A hexagon in the magnetic field B = 2

The vertices are (0, 0), (4, 0), (5, 1), (5, 2), (1, 2) and (0, 1). Bound the lowest eigenvalue λ₁ of the continuum (−i∇ − A)², with curl A = B and hard walls.

Bounds, including that on |A|, are rounded outwards (lower ones down, upper ones up). Percentages come from the printed bounds.

The flux is 2×9/2π = 2.86 quanta. Take A = B(−0.8y + 0.8, 0.2x − 0.5).

corner | A/B | squared
(0, 0) | (0.8, −0.5) | 0.89
(4, 0) | (0.8, 0.3) | 0.73
(5, 1) | (0, 0.5) | 0.25
(5, 2) | (−0.8, 0.5) | 0.89
(1, 2) | (−0.8, −0.3) | 0.73
(0, 1) | (0, −0.5) | 0.25

So |A| ≤ 0.944B, and by the triangle inequality no √λₙ moves faster than 0.944 per unit of B. If the bound so carried for level n exceeds Ritz value n − 1, Lehmann–Goerisch restores tight lower bounds below n. Each step thus spends at least one level. At B = 0, where Lehmann–Goerisch starts the chain from Liu's bound on a higher level, 2.9856 ≤ λ₁ ≤ 2.9857. Each row carries one bound to the next field, checks it against the Ritz value below it, and encloses λ₁ there.

at the old B | new B | carried bound | Ritz | λ₁
λ₁₆ ≥ 28.58 | 0.16 | (√28.58 − 0.15104)² ≥ 26.98 | λ₁₅ ≤ 26.66 | 2.988 to 2.989
λ₁₅ ≥ 26.44 | 0.2 | (√26.44 − 0.03776)² ≥ 26.05 | λ₁₄ ≤ 25.68 | 2.989 to 2.990
λ₁₄ ≥ 25.51 | 0.44 | (√25.51 − 0.22656)² ≥ 23.27 | λ₁₃ ≤ 23.04 | 3.006 to 3.007
λ₁₁ ≥ 22.74 | 0.84 | (√22.74 − 0.3776)² ≥ 19.28 | λ₁₀ ≤ 19.18 | 3.060 to 3.061
λ₁₀ ≥ 19.07 | 1 | (√19.07 − 0.15104)² ≥ 17.77 | λ₉ ≤ 17.70 | 3.091 to 3.092
λ₉ ≥ 17.52 | 1.28 | (√17.52 − 0.26432)² ≥ 15.37 | λ₈ ≤ 15.28 | 3.157 to 3.158
λ₈ ≥ 15.13 | 1.46 | (√15.13 − 0.16992)² ≥ 13.83 | λ₇ ≤ 13.67 | 3.209 to 3.210
λ₇ ≥ 13.62 | 1.68 | (√13.62 − 0.20768)² ≥ 12.13 | λ₆ ≤ 12.01 | 3.280 to 3.281
λ₆ ≥ 11.94 | 1.74 | (√11.94 − 0.05664)² ≥ 11.55 | λ₅ ≤ 11.43 | 3.301 to 3.302
λ₅ ≥ 11.40 | 2 | (√11.40 − 0.24544)² ≥ 9.802 | λ₄ ≤ 9.051 | 3.40080 to 3.40090

After 10 steps with 641 quintic functions (3.8 s), 3.40080 ≤ λ₁ ≤ 3.40090, a width of 0.024% of the magnetic shift, which is about 3.40090 − 2.9856 = 0.4153. Also 4.643 ≤ λ₂ ≤ 4.644 and 6.580 ≤ λ₃ ≤ 6.582. The Landau bound λ₁ ≥ B reaches 59% of λ₁, and the diamagnetic bound, which is the field-free 2.9856, reaches 88%. Uncertified, the field-free state has the position covariance C ≈ [0.646, 0.018; 0.018, 0.130], so its shift B² det C/tr C ≈ 0.431 in the best linear gauge is 1.04 times the true one.